Order of two Bloch levels at U in an orthorhombic lattice with space group Pmmm

A particle in the infinite continuum has H = −∇² + V, with

V = 0.2 C₁ + 0.3 C₂ + 0.2 C₃
C₁ = cos z
C₂ = cos x cos z
C₃ = cos x cos y cos z

The coordinates are the phases bᵢ·r of the cell's reciprocal basis, so ∇² = ∂x² + 1.5∂y² + 0.5∂z², with energies in units of ħ²b₁²/2m. Reciprocal vectors G = (h, j, l) have integer entries, and |G|² = h² + 1.5j² + 0.5l².

At Bloch vector k = (1/2, 0, 1/2), sector A is even under (x, y, z) → (x, −y, z), and odd under (−x, y, −z) and (x, y, −z). Sector B is even under (−x, y, z), (x, −y, z) and (x, y, −z). Bound their lowest levels, E_A and E_B, and Δ = E_B − E_A.

Bounds are rounded outwards (lower ones down, upper ones up). Percentages, and bounds on Δ for this V, come from the printed numbers.

Term by term, V ≥ v = −(0.2×1 + 0.3×1 + 0.2×1) = −0.7.

Sector A has symmetrized waves of kinetic energy 0.375, 1.375, 1.875, …, of which twelve are needed.

function | kinetic energy t | mean square
f₁ = cos(x/2) sin(z/2) | 0.375 | 1/4
f₂ = cos(x/2) sin(3z/2) | 1.375 | 1/4
f₃ = cos(x/2) cos y sin(z/2) | 1.875 | 1/8
f₄ = cos(3x/2) sin(z/2) | 2.375 | 1/4
f₅ = cos(x/2) cos y sin(3z/2) | 2.875 | 1/8
f₆ = cos(3x/2) sin(3z/2) | 3.375 | 1/4
f₇ = cos(x/2) sin(5z/2) | 3.375 | 1/4
f₈ = cos(3x/2) cos y sin(z/2) | 3.875 | 1/8
f₉ = cos(3x/2) cos y sin(3z/2) | 4.875 | 1/8
f₁₀ = cos(x/2) cos y sin(5z/2) | 4.875 | 1/8
f₁₁ = cos(3x/2) sin(5z/2) | 5.375 | 1/4
f₁₂ = cos(3x/2) cos y sin(5z/2) | 6.875 | 1/8

C₁f₁ = −(1/2) f₁ + (1/2) f₂
C₂f₁ = −(1/4) f₁ + (1/4) f₂ − (1/4) f₄ + (1/4) f₆
C₃f₁ = −(1/4) f₃ + (1/4) f₅ − (1/4) f₈ + (1/4) f₉
Vf₁ = −0.175 f₁ + 0.175 f₂ − 0.05 f₃ − 0.075 f₄ + 0.05 f₅ + 0.075 f₆ − 0.05 f₈ + 0.05 f₉
C₁f₂ = (1/2) f₁ + (1/2) f₇
C₂f₂ = (1/4) f₁ + (1/4) f₄ + (1/4) f₇ + (1/4) f₁₁
C₃f₂ = (1/4) f₃ + (1/4) f₈ + (1/4) f₁₀ + (1/4) f₁₂
Vf₂ = 0.175 f₁ + 0.05 f₃ + 0.075 f₄ + 0.175 f₇ + 0.05 f₈ + 0.05 f₁₀ + 0.075 f₁₁ + 0.05 f₁₂

So f₁ has energy θ = 0.375 − 0.175 = 0.2, and squared couplings (after normalization) w₂ = 0.175² = 0.030625, w₃ = 0.05²/2 = 0.00125, w₄ = 0.075² = 0.005625, w₅ = 0.05²/2 = 0.00125, w₆ = 0.075² = 0.005625, w₈ = 0.05²/2 = 0.00125 and w₉ = 0.05²/2 = 0.00125. Orthogonal to f₁ and f₂, H ≥ t + v ≥ 1.875 − 0.7 = 1.175. So E = 0.1641 is a lower bound if the Schur complement of H − E on f₁ and f₂ is nonnegative. Each other function lowers that by at most the product of its couplings over t + v − E, which leaves 1/4 × [[a, b], [b, c]], with
a = 0.0359 − 0.00125/1.0109 − 0.005625/1.5109 − 0.00125/2.0109 − 0.005625/2.5109 − 0.00125/3.0109 − 0.00125/4.0109 ≥ 0.02735
c = 1.2109 − 0.00125/1.0109 − 0.005625/1.5109 − 0.030625/2.5109 − 0.00125/3.0109 − 0.00125/4.0109 − 0.005625/4.5109 − 0.00125/6.0109 ≥ 1.19156
|b| = |0.175 + 0.00125/1.0109 + 0.005625/1.5109 + 0.00125/3.0109| ≤ 0.18038
As a > 0 and ac ≥ b², E_A ≥ 0.1641. From above, f₁ + u f₂ has energy (0.2 + 0.35 u + 1.375 u²)/(1 + u²), and u = −0.15 gives E_A ≤ 0.1746.

Sector B starts at t = 0.375, 1.375, 1.875, …, of which twelve are needed.

function | t | mean square
g₁ = cos(x/2) cos(z/2) | 0.375 | 1/4
g₂ = cos(x/2) cos(3z/2) | 1.375 | 1/4
g₃ = cos(x/2) cos y cos(z/2) | 1.875 | 1/8
g₄ = cos(3x/2) cos(z/2) | 2.375 | 1/4
g₅ = cos(x/2) cos y cos(3z/2) | 2.875 | 1/8
g₆ = cos(3x/2) cos(3z/2) | 3.375 | 1/4
g₇ = cos(x/2) cos(5z/2) | 3.375 | 1/4
g₈ = cos(3x/2) cos y cos(z/2) | 3.875 | 1/8
g₉ = cos(3x/2) cos y cos(3z/2) | 4.875 | 1/8
g₁₀ = cos(x/2) cos y cos(5z/2) | 4.875 | 1/8
g₁₁ = cos(3x/2) cos(5z/2) | 5.375 | 1/4
g₁₂ = cos(3x/2) cos y cos(5z/2) | 6.875 | 1/8

C₁g₁ = (1/2) g₁ + (1/2) g₂
C₂g₁ = (1/4) g₁ + (1/4) g₂ + (1/4) g₄ + (1/4) g₆
C₃g₁ = (1/4) g₃ + (1/4) g₅ + (1/4) g₈ + (1/4) g₉
Vg₁ = 0.175 g₁ + 0.175 g₂ + 0.05 g₃ + 0.075 g₄ + 0.05 g₅ + 0.075 g₆ + 0.05 g₈ + 0.05 g₉
C₁g₂ = (1/2) g₁ + (1/2) g₇
C₂g₂ = (1/4) g₁ + (1/4) g₄ + (1/4) g₇ + (1/4) g₁₁
C₃g₂ = (1/4) g₃ + (1/4) g₈ + (1/4) g₁₀ + (1/4) g₁₂
Vg₂ = 0.175 g₁ + 0.05 g₃ + 0.075 g₄ + 0.175 g₇ + 0.05 g₈ + 0.05 g₁₀ + 0.075 g₁₁ + 0.05 g₁₂

Here θ = 0.375 + 0.175 = 0.55, and w₂ = 0.175² = 0.030625, w₃ = 0.05²/2 = 0.00125, w₄ = 0.075² = 0.005625, w₅ = 0.05²/2 = 0.00125, w₆ = 0.075² = 0.005625, w₈ = 0.05²/2 = 0.00125 and w₉ = 0.05²/2 = 0.00125. Keeping g₁ and g₂, with E = 0.505 below 1.875 − 0.7:
a = 0.045 − 0.00125/0.67 − 0.005625/1.17 − 0.00125/1.67 − 0.005625/2.17 − 0.00125/2.67 − 0.00125/3.67 ≥ 0.0341
c = 0.87 − 0.00125/0.67 − 0.005625/1.17 − 0.030625/2.17 − 0.00125/2.67 − 0.00125/3.67 − 0.005625/4.17 − 0.00125/5.67 ≥ 0.8468
|b| = |0.175 − 0.00125/0.67 − 0.005625/1.17 − 0.00125/2.67| ≤ 0.1679
As a > 0 and ac ≥ b², E_B ≥ 0.505. From above, g₁ + u g₂ has energy (0.55 + 0.35 u + 1.375 u²)/(1 + u²), and u = −0.2 gives E_B ≤ 0.515.

So far 0.3304 ≤ Δ ≤ 0.3509, which already puts A lower. Now let P project on a sector's n functions of least kinetic energy, listed above or not. Ritz's upper bound ignores the rest. Schur's lower bound keeps the couplings to them, but lowers V to −0.7 among them. Aronszajn's lowers W = V + 0.7 ≥ 0 to WP(PWP)⁻¹PW, and also bounds the second level, which Temple's inequality needs.

sector | n | Ritz (upper) | Schur | Aronszajn | Temple | (upper − best lower)/splitting | time
A | 1 | 0.200 | 0.134 | 0.141 | 0.119 | 17% | 4 ms
A | 3 | 0.1735 | 0.1642 | 0.1646 | 0.1578 | 2.6% | 4 ms
A | 7 | 0.1671 | 0.1660 | 0.1660 | 0.1640 | 0.32% | 4 ms
A | 17 | 0.1661638 | 0.1661592 | 0.1661592 | 0.1661349 | 0.0013% | 4 ms
B | 1 | 0.55 | 0.41 | 0.43 | 0.37 | 35% | 2 ms
B | 3 | 0.5140 | 0.5067 | 0.5068 | 0.4985 | 2.1% | 3 ms
B | 7 | 0.50962 | 0.50893 | 0.50893 | 0.50695 | 0.20% | 3 ms
B | 17 | 0.5090641 | 0.5090609 | 0.5090610 | 0.5090383 | 0.00090% | 3 ms

Hence 0.3428972 ≤ Δ ≤ 0.3429049, and A is lower. Among all the levels at this k (uncertified), E_A is band 1 and E_B is band 4.

First-order perturbation theory gives Δ = 0.35. Second order gives 0.2 − 0.030625/1 − 0.00125/1.5 − 0.005625/2 − 0.00125/2.5 − 0.005625/3 − 0.00125/3.5 − 0.00125/4.5 ≈ 0.1627 for A, which is provably too low, by about 1.0% of |Δ|. For B it gives 0.55 − 0.030625/1 − 0.00125/1.5 − 0.005625/2 − 0.00125/2.5 − 0.005625/3 − 0.00125/3.5 − 0.00125/4.5 ≈ 0.5127, which is provably too high, by about 1.1% of |Δ|.

By Hellmann–Feynman, ⟨C⟩ is a level's slope in that term's amplitude. The means in the converged states are uncertified, and the last column is proved.

term | mean in f₁ | in state A | in g₁ | in state B | Δ without the term
C₁ | −1/2 | −0.64 | 1/2 | 0.28 | [0.150, 0.151]
C₂ | −1/4 | −0.36 | 1/4 | 0.12 | [0.198, 0.199]
C₃ | 0 | −0.03 | 0 | −0.01 | [0.341, 0.342]